Temple's bound or Lehmann's? 9 electrons in 6 orbitals of F₂⁺ at 1.90 Å

F₂⁺, with its nuclei 1.90 Å apart along z. We keep 9 electrons in 6 atom-centred combinations of ROHF/cc-pVDZ orbitals of the doublet, and freeze the other 8. They are 1 = p(F1→F2), 2 = p(F2→F1), 3 = px(F1), 4 = px(F2), 5 = py(F1), 6 = py(F2).
H = Σ h_pq E_pq + ½ Σ (pq|rs) (E_pq E_rs − δ_qr E_ps), where E_pq = a†_p↑ a_q↑ + a†_p↓ a_q↓. It is defined by these rounded integrals, in millihartree, with h_pq = h_qp and (pq|rs) = (qp|rs) = (rs|pq). Any others are small, and are set to zero.
h11 = −5527, h22 = −5527, h33 = −5489, h44 = −5489, h55 = −5468, h66 = −5468, h12 = −19, h34 = 6, h56 = 37
(11|11) = 928, (11|22) = 321, (11|33) = 855, (11|44) = 291, (11|55) = 849, (11|66) = 291, (22|22) = 928, (22|33) = 291, (22|44) = 855, (22|55) = 291, (22|66) = 849, (33|33) = 977, (33|44) = 269, (33|55) = 873, (33|66) = 268, (44|44) = 977, (44|55) = 268, (44|66) = 873, (55|55) = 963, (55|66) = 270, (66|66) = 963
(12|12) = 4, (13|13) = 48, (15|15) = 48, (24|24) = 48, (26|26) = 48, (35|35) = 49, (46|46) = 49
(11|12) = −8, (11|34) = −2, (11|56) = −7, (22|12) = −8, (22|34) = −2, (22|56) = −7, (33|12) = −11, (33|34) = −4, (33|56) = −8, (44|12) = −11, (44|34) = −4, (44|56) = −8, (55|12) = −10, (55|34) = −3, (55|56) = −9, (66|12) = −10, (66|34) = −3, (66|56) = −9
(13|24) = 2, (15|26) = 2

The aim is a narrow proved window on the lowest doublet level of one symmetry. The exact low levels and their states were computed first, by diagonalization. No proof relies on them, but they were used to pose the problem, and help to choose the symmetry, where to start, which bounds to try or keep and when to stop. A ket such as |22ud2u⟩ is the normalized, spin-adapted configuration with those occupations n1, n2, …, where u and d are single electrons that raise and lower the running spin by ½ (Condon–Shortley phases, creators in orbital order). Numbers are shown rounded, so 0.00 need not be exactly zero, and bounds are rounded outwards. Any number whose inputs aren't all shown comes from unrounded values, and a list of the lowest or largest may stop within a tie.

Setting up
Every term of H conserves the parity of n3 + n4 and of n5 + n6. E₁ ≤ E₂ ≤ … are the levels of H on the 18 doublet configurations of 9 electrons with n3 + n4 even and n5 + n6 odd.
Measure energies from ⟨ud222u|H|ud222u⟩ = −30021. The mean field of |ud222u⟩, F_pq = h_pq + Σ_r n_r [(pq|rr) − ½(pr|rq)], has F11 = −559, F22 = −1093, F33 = −887, F44 = −1467.5, F55 = −886, F66 = −1097.5, F12 = −101, F34 = −15 and F56 = −22.5.
The lowest diagonal energies:
  |22ud2u⟩ at −31.5, |22udu2⟩ at −31.5, |ud222u⟩ at 0, |ud22u2⟩ at 0, |22uu2d⟩ at 17.5, |22uud2⟩ at 17.5

A trial state for E₁
Let ψ be the normalized lowest state in a trial space of selected configurations, with the mean μ (an upper bound), the residual r = (H − μ)ψ and the variance σ² = |r|². Select |ud222u⟩. Then μ = 0.0 and σ² = 43300. Adding a configuration f, with residual r and Δ = H_ff − μ, should lower μ by the second-order gain √(Δ²/4 + r²) − Δ/2 ≈ r²/Δ. Each addition cancels its share of σ², but brings new residuals.
Candidates to add:
  |22ud2u⟩: r = 2, Δ = −31.5, gain 32, share 0.009%
  |20222u⟩ (p(F2→F1) → p(F1→F2)): r = −143, Δ = 1137, gain 18, share 47%
  |uu222d⟩: r = −41.6, Δ = 40, gain 26, share 4%
  |ud22u2⟩: r = 27, Δ = 0, gain 27, share 2%
  |02222u⟩ (p(F1→F2) → p(F2→F1)): r = −142.8, Δ = 69, gain 112, share 47%
Add |20222u⟩, |uu222d⟩ and |02222u⟩, the best three of these for μ. Then μ = −128.8 and σ² = 2310. Choosing by gain gives μ = −116.7, σ² = 17200. If the first level is E and the second is at least β > μ, then ⟨(H − E)(H − β)⟩ ≥ 0 gives Temple's bound E ≥ μ − σ²/(β − μ), whose last term is the loss.

How many states to follow
The eigenvalues θ₁ ≤ θ₂ ≤ … of H in a trial space of selected configurations (Ritz values) bound the levels from above. Their unit vectors φ_k, with the largest coefficient positive, have residuals r_k = (H − θ_k)φ_k outside that space. Select |22udu2⟩, |ud222u⟩, |ud22u2⟩, |2022u2⟩, |20222u⟩, |uu222d⟩, |02222u⟩ and |uu22d2⟩. Their matrix's lower triangle:
  |22udu2⟩: −31.5
  |ud222u⟩: 0, 0
  |ud22u2⟩: 2, 27, 0
  |2022u2⟩: 0, 1.414, −142.836, 69
  |20222u⟩: 0, −142.8, 0, 27, 1137
  |uu222d⟩: 0, −41.57, 0, −2.45, 0, 40
  |02222u⟩: 0, −142.836, 1.414, 0, 4, 0, 69
  |uu22d2⟩: 0, 0, 41.57, 0, 0, 27, 2.45, 40
The lowest Ritz values are −143.37, −107.02, −31.5 and 18.9, and |r₁|² = 8010. As no β can pass θ₂, Temple's bound for φ₁ must lose at least 8010/36.35 = 220. Lehmann's bound is Temple's for m states at once. If level m + 1 is at least β > θ_m, then levels 1 to m are at least the eigenvalues, in order, of the matrix L_kl = θ_k δ_kl − r_k·r_l/√((β − θ_k)(β − θ_l)).
Up to E₅, the exact levels have gaps of over 25 above E₁, E₂ and E₄. A proof was sought for each. To show Lehmann's bound, the gap above E₂ was picked, by comparing the results for two or more states, leaving out any that needed a longer proof. For comparison, first follow one state.

A lower bound on E₂
Bounds on E₂ were sought with three model spaces from a greedy search, and the one below was picked by its result. Gershgorin's theorem, with positive weights w, comes from a square (w_g c_f ± w_f c_g)² in the amplitudes of each two coupled configurations. Outside a chosen model space, it puts H above the diagonal matrix G_f = H_ff − R_f/w_f, with R_f = Σ |H_fg| w_g over the others outside. If the model space has m configurations, then by min-max level m + 1 is at least the lowest row G_f.
Take |ud222u⟩ as the model space. Equal weights give:
  |22ud2u⟩: −31.5 − (42.4 to |22uu2d⟩ + 25 to |22udu2⟩ + 21 to |22202u⟩ + 21 to |22022u⟩) = −141
  |22udu2⟩: −31.5 − (42.4 to |22uud2⟩ + 25 to |22ud2u⟩ + 21 to |2220u2⟩ + 23 to 2 others) = −143
  |ud22u2⟩: 0 − (142.84 to |2022u2⟩ + 142.84 to |0222u2⟩ + 41.6 to |uu22d2⟩ + 4.8 to 3 others) = −332.1
  |2022u2⟩: 69 − (143 to |ud22u2⟩ + 48 to |2222u0⟩ + 48 to |2220u2⟩ + 33 to 3 others) = −203
The other 13 rows are at least −62. So E₂ ≥ −333. No weights can lift every row above a configuration's second-order energy, the lowest root of t = H_ff − Σ H_fg²/(H_gg − t), since each neighbour g needs w_g ≥ |H_fg| w_f/(H_gg − t). The lowest root, for |ud22u2⟩, is t = 0 − 143²/(69 − t) − 143²/(1137 − t) − 42²/(40 − t) − … = −129. The true limit for weights is −139 (computed), the lowest level outside the model space if every coupling is made negative. To reach a target t, start at w = 1 and keep raising each weight to the first whole number above R_f/(H_ff − t).
Take the target t = −145, which bisection finds to be the highest multiple of 5 that weights of up to 40 reach. Two rows fall short, needing 332/145 = 2.3 for |ud22u2⟩ and 272/214 = 1.3 for |2022u2⟩. The weights settle at 15 for |ud22u2⟩; 12 for |2022u2⟩; 4 for |uu22d2⟩, |2222u0⟩ and |2220u2⟩; 3 for |22udu2⟩; 2 for |22ud2u⟩ and |0222u2⟩; 1 elsewhere. For example:
  |ud22u2⟩: 0 − (143·12 to |2022u2⟩ + 143·2 to |0222u2⟩ + 175 to 4 others)/15 = −145
  |2022u2⟩: 69 − (143·15 to |ud22u2⟩ + 48·4 to |2222u0⟩ + 229 to 4 others)/12 = −145
So E₂ ≥ −145.

A trial state for E₁
Select |22udu2⟩, |ud222u⟩, |ud22u2⟩, |2022u2⟩, |20222u⟩, |uu222d⟩, |02222u⟩ and |uu22d2⟩. Then μ = −143.37 and σ² = 8010. Here ψ = 0.64|ud222u⟩ − 0.50|ud22u2⟩ + 0.43|02222u⟩ − 0.35|2022u2⟩ + 0.13|uu222d⟩ + 0.09|uu22d2⟩ + 0.08|20222u⟩ + …. With β = −145, which isn't above μ, there's no bound yet.
Now follow two states.

A lower bound on E₃
Take |ud222u⟩ and |2022u2⟩ as the model space. Equal weights give:
  |22ud2u⟩: −31.5 − (42.4 to |22uu2d⟩ + 25 to |22udu2⟩ + 21 to |22202u⟩ + 21 to |22022u⟩) = −141
  |22udu2⟩: −31.5 − (42.4 to |22uud2⟩ + 25 to |22ud2u⟩ + 21 to |2220u2⟩ + 23 to 2 others) = −143
  |ud22u2⟩: 0 − (142.8 to |0222u2⟩ + 41.6 to |uu22d2⟩ + 2 to |22udu2⟩ + 2.8 to 2 others) = −189.2
The other 13 rows are at least −62. So E₃ ≥ −190. The lowest root, for |22udu2⟩, is t = −31.5 − 42²/(17.5 − t) − 25²/(−31.5 − t) − 21²/(96 − t) − … = −71. The true limit for weights is −84 (computed).
Take the target t = −90, which bisection finds to be the highest multiple of 5 that weights of up to 20 reach. Three rows fall short, needing 110/58.5 = 1.9 for |22ud2u⟩, 112/58.5 = 1.9 for |22udu2⟩ and 189/90 = 2.1 for |ud22u2⟩. The weights settle at 9 for |22ud2u⟩ and |22udu2⟩; 5 for |22uu2d⟩ and |22uud2⟩; 3 for |ud22u2⟩ and |22022u⟩; 2 for |uu22d2⟩, |02222u⟩, |22220u⟩ and |2220u2⟩; 1 elsewhere. For example:
  |22ud2u⟩: −31.5 − (25·9 to |22udu2⟩ + 42.4·5 to |22uu2d⟩ + 85 to 2 others)/9 = −89.5
  |22udu2⟩: −31.5 − (25·9 to |22ud2u⟩ + 42·5 to |22uud2⟩ + 70 to 3 others)/9 = −88
So E₃ ≥ −90.

Trial states for E₁
Select |22udu2⟩, |ud222u⟩, |ud22u2⟩, |2022u2⟩, |20222u⟩, |uu222d⟩, |02222u⟩ and |uu22d2⟩, and follow two states. Then θ = (−143.4, −107.0) and |r|² = (8010, 7080). Here φ₁ = 0.64|ud222u⟩ − 0.50|ud22u2⟩ + 0.43|02222u⟩ − 0.35|2022u2⟩ + …; φ₂ = 0.60|ud22u2⟩ + 0.48|2022u2⟩ + 0.46|ud222u⟩ + 0.37|02222u⟩ + …. With β = −90, L11 = −143.37 − 8010/53.4 = −293, L22 = −107.0 − 7080/17.0 = −523 and L12 = 5970/√(53.4·17.0) = 198. Its eigenvalues give E₁ ≥ −637 and E₂ ≥ −180. From here, aim for a window of at most 1 on E₁.
Large residuals:
  |2222u0⟩: H_ff = 92, r₁ = −16, r₂ = 0.48·48 + 0.46·1.4 − 0.17·2.4 = 23
  |22220u⟩: H_ff = 92, r₁ = 0.43·48 − 0.50·1.4 + 0.088·2.4 = 20, r₂ = 18
  |2220u2⟩: H_ff = 96, r₁ = −17, r₂ = 0.48·48 + 0.016·21 = 23
  |0222u2⟩: H_ff = 1137, r₁ = 0.496·143 + 0.43·27 − 0.35·4 = 81, r₂ = −73
This step's goal is to bring the window on E₁ below 0.92. Steps of up to five configurations, from a longer list, were tried, but the best of each size falls short of that, so settle for a smaller one. Add |22220u⟩, |2220u2⟩ and |0222u2⟩, the best three of these for the window on E₁. Then θ = (−152.1, −114.9) and |r|² = (443, 578). With β = −90, L11 = −152.05 − 442.5/62.05 = −159.18, L22 = −114.906 − 578.04/24.906 = −138.115 and L12 = −10.4/√(62.05·24.906) = −0.26. Its eigenvalues give E₁ ≥ −159.2 and E₂ ≥ −138.2. Choosing by |r₂| gives θ = (−151.8, −113.9), |r|² = (562, 1010), E₁ ≥ −177.0.
Large residuals:
  |2222u0⟩: H_ff = 92, r₁ = 13, r₂ = 18
  |22202u⟩: H_ff = 1257, r₁ = −5.3, r₂ = −0.12
  |22022u⟩: H_ff = 96, r₁ = −15, r₂ = 15
  |2202u2⟩: H_ff = 1257, r₁ = 3.9, r₂ = 3.2
This step's goal is to bring the window on E₁ below 0.92. Steps of fewer configurations were tried first, but the best of each size falls short of that. Add |2222u0⟩, |22022u⟩ and |2202u2⟩, the best three of these for the window on E₁. Then θ = (−153.80, −117.75) and |r|² = (35.8, 6.50). With β = −90, L11 = −153.798 − 35.8/63.8 = −154.359, L22 = −117.746 − 6.50/27.75 = −117.98 and L12 = 5.70/√(63.8·27.75) = 0.14. Its eigenvalues give E₁ ≥ −154.36 and E₂ ≥ −117.98. Choosing by |r₁| gives θ = (−153.79, −117.75), |r|² = (40.2, 7.57), E₁ ≥ −154.43.

Result
Here φ₁ = 0.57|ud22u2⟩ − 0.56|ud222u⟩ + 0.40|2022u2⟩ − 0.40|02222u⟩ + …; φ₂ = 0.52|ud222u⟩ + 0.52|ud22u2⟩ + 0.43|02222u⟩ + 0.43|2022u2⟩ + ….
So E₁ lies in [−154.36, −153.79], a window of 0.57. Also E₂ lies in [−117.98, −117.74]. Diagonalization gives E₁ = −153.92, E₂ = −117.832 and E₃ = −75 (computed). Even with the exact E₂ as β, Temple's bound for φ₁ would lose 35.8/36 = 1.0.

A second case: 8 electrons in a triplet, with the same Hamiltonian

The aim is a narrow proved window on the lowest triplet level of one symmetry. Again the exact levels and states were used to pose the problem, and help to choose the symmetry, where to start, which bounds to try or keep and when to stop.

Setting up
Every term of H conserves the parity of n3 + n4 and of n5 + n6. E₁ ≤ E₂ ≤ … are the levels of H on the 28 triplet configurations of 8 electrons with n3 + n4 odd and n5 + n6 even.
Measure energies from ⟨2ud2uu|H|2ud2uu⟩ = −29156.5. The mean field of |2ud2uu⟩ has F11 = −1751, F22 = −1356, F33 = −1393, F44 = −1713.5, F55 = −1391, F66 = −1344.5, F12 = −84, F34 = −12 and F56 = −17.
The lowest diagonal energies:
  |2ud2uu⟩ at 0, |u22duu⟩ at 0, |2uu2ud⟩ at 15.5, |u22uud⟩ at 17, |u22udu⟩ at 32

A trial state for E₁
Select |2ud2uu⟩. Then μ = 0.0 and σ² = 10300.
Candidates to add:
  |2uu2ud⟩: r = 39, Δ = 15.5, gain 32, share 15%
  |2uu2du⟩: r = −28.6, Δ = 33, gain 16.5, share 8%
  |u22duu⟩: r = 2, Δ = 0, gain 2, share 0.04%
  |u2d2uu⟩ (p(F1→F2) → p(F2→F1)): r = 88, Δ = 612, gain 12, share 75%
Add |2uu2ud⟩, |2uu2du⟩ and |u2d2uu⟩, the best three of these for μ. Then μ = −54.65 and σ² = 4090.

How many states to follow
Select |2ud2uu⟩, |u22duu⟩, |2uu2ud⟩, |2uu2du⟩, |u2d2uu⟩, |u22uud⟩, |u22udu⟩ and |2u2duu⟩. Their matrix's lower triangle:
  |2ud2uu⟩: 0
  |u22duu⟩: 2, 0
  |2uu2ud⟩: 39.2, 0, 15.5
  |2uu2du⟩: −28.58, 0, 22.6, 33
  |u2d2uu⟩: 88, 14, 0, 0, 612
  |u22uud⟩: 0, −40, −2, 0, 0, 16.8
  |u22udu⟩: 0, 27.42, 0, −2, 0, 23.1, 31.7
  |2u2duu⟩: 14, 88, 0, 0, 0, 0, 0, 612
The lowest Ritz values are −54.92, −54.78, 41.8 and 42.0, and |r₁|² = 2760. As no β can pass θ₂, Temple's bound for φ₁ must lose at least 2760/0.14 = 19000.
Up to E₅, the exact levels have a gap of over 25 only above E₂. So follow two states.

A lower bound on E₃
Onsager's argument, a short sum of squares and the bootstrap with a penalty were tried first, without success. Bounds on E₃ were sought with four model spaces from a greedy search, and the one below was picked by its result. Another on E₃ reached β = −20 (computed), but the simpler proof is kept.
Take |2ud2uu⟩ and |u22duu⟩ as the model space. Equal weights give:
  |2uu2ud⟩: 15.5 − (88 to |u2u2ud⟩ + 22.63 to |2uu2du⟩ + 19.63 to |2uu220⟩ + 40.25 to 5 others) = −155.01
  |u22uud⟩: 17 − (88 to |2u2uud⟩ + 23 to |u22udu⟩ + 20 to |u22u20⟩ + 36 to 3 others) = −150
The other 24 rows are at least −142. So E₃ ≥ −156. The lowest root, for |2uu2ud⟩, is t = 15.5 − 88²/(467.5 − t) − 23²/(33 − t) − 20²/(646.5 − t) − … = −13. The true limit for weights is −26 (computed).
Take the target t = −40, which bisection finds to be the highest multiple of 5 that weights of up to 10 reach. 10 rows fall short, the worst needing 171/55.5 = 3.1 for |2uu2ud⟩, 166/57 = 2.9 for |u22uud⟩ and 160/72 = 2.2 for |u22udu⟩. The weights settle at 7 for |2uu2ud⟩ and |u22uud⟩; 6 for |u22udu⟩; 5 for |2uu2du⟩; 2 to 4 for 9 more; 1 elsewhere. For example:
  |2uu2ud⟩: 15.5 − (88·2 to |u2u2ud⟩ + 23·5 to |2uu2du⟩ + 97 to 6 others)/7 = −40
  |u22uud⟩: 16.8 − (88·2 to |2u2uud⟩ + 23·6 to |u22udu⟩ + 81 to 4 others)/7 = −40
So E₃ ≥ −40.

Trial states for E₁
Select |2ud2uu⟩, |u22duu⟩, |2uu2ud⟩, |2uu2du⟩, |u2d2uu⟩, |u22uud⟩, |u22udu⟩ and |2u2duu⟩, and follow two states. Then θ = (−54.9, −54.8) and |r|² = (2760, 5270). Here φ₁ = 0.53|2ud2uu⟩ + 0.53|u22duu⟩ + 0.37|u22uud⟩ − 0.37|2uu2ud⟩ + …; φ₂ = 0.52|2ud2uu⟩ − 0.52|u22duu⟩ − 0.39|u22uud⟩ − 0.39|2uu2ud⟩ + …. With β = −40, L11 = −54.9 − 2760/14.9 = −240.1, L22 = −54.78 − 5266.6/14.78 = −411.1 and L12 = 0. Its eigenvalues give E₁ ≥ −412 and E₂ ≥ −241. From here, aim for a window of at most 2 on E₁.
Large residuals:
  |2u2uud⟩: H_ff = 597, r₁ = 28, r₂ = −0.39·88 − 0.39·14 − 0.058·0.82 = −40
  |2u2udu⟩: H_ff = 484, r₁ = −19, r₂ = 0.275·88 + 0.28·14 − 0.058·0.29 = 28
  |2uu202⟩: H_ff = 739.5, r₁ = 11, r₂ = 0.39·20 + 0.28·14 + 0.058·1.4 = 12
  |u22u20⟩: H_ff = 739.5, r₁ = −11, r₂ = 0.39·20 + 0.28·14 + 0.058·1.4 = 12
  |u2u2ud⟩: H_ff = 467.5, r₁ = −27, r₂ = −0.39·88 − 0.39·14 = −40
  |u2u2du⟩: H_ff = 613, r₁ = 20, r₂ = 0.276·88 + 0.28·14 + 0.058·0.87 = 28
This step's goal is to bring the window on E₁ below 1.8. Steps of up to six configurations were tried, but the best of each size falls short of that, so settle for a smaller one. Add all but |2uu202⟩ and |u22u20⟩, the best four of these for the window on E₁. Then θ = (−63.9, −59.2) and |r|² = (653, 550). With β = −40, L11 = −63.92 − 653.3/23.92 = −91.23, L22 = −59.18 − 550/19.18 = −87.9 and L12 = 0. Its eigenvalues give E₁ ≥ −91.3 and E₂ ≥ −87.9.
Large residuals:
  |2u2u20⟩: H_ff = 2323.5, r₁ = −2.2, r₂ = 1.5
  |2u2u02⟩: H_ff = 94.5, r₁ = −2.3, r₂ = 1.5
  |2uu220⟩: H_ff = 646.5, r₁ = 12, r₂ = 12
  |2uu202⟩: H_ff = 739.5, r₁ = 13, r₂ = 12
  |u22u20⟩: H_ff = 739.5, r₁ = 13, r₂ = −12
  |u22u02⟩: H_ff = 646.5, r₁ = 12, r₂ = −12
  |u2u220⟩: H_ff = 94.5, r₁ = −2.3, r₂ = −1.5
  |u2u202⟩: H_ff = 2323.5, r₁ = −2.2, r₂ = −1.5
This step's goal is to bring the window on E₁ below 1.8. Steps of fewer configurations were tried first, but the best of each size falls short of that. Add all but |2u2u02⟩ and |u2u220⟩, the best six of these for the window on E₁. Then θ = (−64.78, −59.91) and |r|² = (36.3, 16.9). With β = −40, L11 = −64.777 − 36.3/24.8 = −66.241, L22 = −59.91 − 16.9/19.9 = −60.76 and L12 = 0. Its eigenvalues give E₁ ≥ −66.25 and E₂ ≥ −60.76. Choosing by |r₁| gives θ = (−64.995, −60.01), |r|² = (41.9, 18.7), E₁ ≥ −66.68.

Result
The states that were shown but not kept give E₁ ≤ −64.99 and E₂ ≤ −60.01. Here φ₁ = 0.46|2ud2uu⟩ − 0.46|u22duu⟩ − 0.43|2uu2ud⟩ − 0.42|u22uud⟩ + …; φ₂ = 0.51|2ud2uu⟩ + 0.51|u22duu⟩ − 0.40|2uu2ud⟩ + 0.39|u22uud⟩ + ….
So E₁ lies in [−66.25, −64.99], a window of 1.26. Also E₂ lies in [−60.76, −60.01]. Diagonalization gives E₁ = −65.05, E₂ = −60.04 and E₃ = 25 (computed). Even with the exact E₂ as β, Temple's bound for φ₁ would lose 36.3/4.7 = 7.7.